The order of the low levels of He₂H³⁺ (isosceles triangle with apex angle 120°, R = 1.25 bohr)

Two electrons move in the continuum around fixed nuclei: He(1) and H are each a distance R from He(2), at an angle of 120°, where R = 1.25. In atomic units Ĥ = h₁ + h₂ + 1/r₁₂, with h = −∇²/2 − 2/r_He(1) − 2/r_He(2) − 1/r_H. Energies omit the nuclear repulsion, 2/1.25 + 4/1.25 + 2/2.165 ≈ 5.724. The point group is Cs, with He(1) at (0.90, 0, 0), He(2) at (−0.31, −0.30, 0) and H at (−1.18, 0.60, 0). Levels are numbered 1¹A′, 2¹A′, … in each sector. How much of their order can be proved?

Bounds are rounded outwards (lower ones down, upper ones up). Gaps come from the printed numbers.

The states of h below −0.94 are counted by the eigenvalues above 1 of its Birman–Schwinger kernel. Expanding that in 1518 Sturmians, with a bound on the rest, shows that eigenvalue number 15 is at most 0.957, so there are only 14: 10×a′ + 4×a″. Gaussian orbitals |i⟩ approximate those, and 8×a′ + 3×a″ more allow for correlation. Bounds on their residuals prove h ≥ Σ eᵢ|i⟩⟨i| − 0.94(1 − P), where P projects on all 25. These are the main ones used below, with their radius about the centre of charge, their mean inverse distance from each kind of centre (which shows where they sit) and their e:

orbital | √⟨r²⟩ | ⟨1/r_He(1)⟩ | ⟨1/r_He(2)⟩ | ⟨1/r_H⟩ | e
1a′ | 0.885 | 1.30 | 1.71 | 0.70 | −4.632
2a′ | 1.18 | 1.62 | 1.24 | 0.70 | −3.430
3a′ | 1.54 | 0.62 | 0.90 | 1.06 | −2.411
1a″ | 1.60 | 0.70 | 0.77 | 0.56 | −2.153
4a′ | 2.0 | 0.61 | 0.76 | 0.63 | −1.898
5a′ | 2.2 | 0.68 | 0.53 | 0.58 | −1.588

Without repulsion a configuration has its bare energy, the sum of its e. A state with an electron outside P is only known to lie above −4.632 − 0.94 = −5.572, a ceiling on every bound from these orbitals. Bazley's projection restores part of the repulsion: by Cauchy–Schwarz, 1/r₁₂ is at least the operator that is (Q r₁₂ Q)⁻¹ on a set Q of configurations and 0 elsewhere, so that replacement lowers every level. Here Q holds all 625 products, and the true Ĥ in the same space gives upper bounds (8.3 s). Each gap is relative to the level's distance below the one-electron ion at −4.629.

level | leading configuration (uncertified) | its bare energy | lower | upper | gap
1¹A′ | (1a′)² 96% | −4.632 − 4.632 = −9.264 | −8.234 | −8.177 | 1.6%
1³A′ | 1a′ 2a′ 99% | −4.632 − 3.430 = −8.062 | −7.379 | −7.362 | 0.62%
2¹A′ | 1a′ 2a′ 92% | −4.632 − 3.430 = −8.062 | −6.968 | −6.883 | 3.8%
2³A′ | 1a′ 3a′ 97% | −4.632 − 2.411 = −7.043 | −6.433 | −6.419 | 0.78%
3¹A′ | 1a′ 3a′ 90% | −4.632 − 2.411 = −7.043 | −6.311 | −6.268 | 2.6%
1³A″ | 1a′ 1a″ 97% | −4.632 − 2.153 = −6.785 | −6.172 | −6.158 | 0.92%
1¹A″ | 1a′ 1a″ 93% | −4.632 − 2.153 = −6.785 | −6.084 | −6.053 | 2.2%
4¹A′ | (2a′)² 73% | −3.430 − 3.430 = −6.860 | −6.010 | −5.953 | 4.3%
3³A′ | 1a′ 4a′ 95% | −4.632 − 1.898 = −6.530 | −5.993 | −5.980 | 0.96%
5¹A′ | 1a′ 4a′ 80% | −4.632 − 1.898 = −6.530 | −5.912 | −5.880 | 2.6%
4³A′ | 1a′ 5a′ 94% | −4.632 − 1.588 = −6.220 | −5.741 | −5.714 | 2.5%

The same calculation puts every other level at −5.700 or above, so exactly 6·1 + 5·3 = 21 states lie lower, counting each level's spin and spatial degeneracy. The proved order is 1¹A′ < 1³A′ < 2¹A′ < 2³A′ < 3¹A′ < 1³A″ < 1¹A″ < {4¹A′, 3³A′} < 5¹A′ < 4³A′, with overlapping enclosures in braces. Repulsion puts 1¹A″ below 4¹A′, although 1a′ 1a″ starts 0.075 above (2a′)².

Separate Temple–Lehmann bounds with correlated Gaussians narrow 1¹A′ to [−8.1817893, −8.1817281], 1³A′ to [−7.363834, −7.363732], 2¹A′ to [−6.89370, −6.89278] and 1³A″ to [−6.160752, −6.160249].

Where one configuration makes up at least half of both a triplet and a singlet of the same symmetry, the best of these enclosures test Hund's rule. The means are those of the pure configuration in each spin:

configuration | levels | ⟨r₁₂⟩ | ⟨1/r₁₂⟩ | singlet − triplet | lower level
1a′ 2a′ | 1³A′, 2¹A′ | 1.60, 1.04 | 0.713, 1.31 | [0.470032, 0.471054] | triplet
1a′ 3a′ | 2³A′, 3¹A′ | 1.79, 1.60 | 0.648, 0.841 | [0.108, 0.165] | triplet
1a′ 1a″ | 1³A″, 1¹A″ | 1.78, 1.59 | 0.656, 0.814 | [0.076249, 0.107752] | triplet
1a′ 4a′ | 3³A′, 5¹A′ | 2.04, 1.95 | 0.578, 0.718 | [0.068, 0.113] | triplet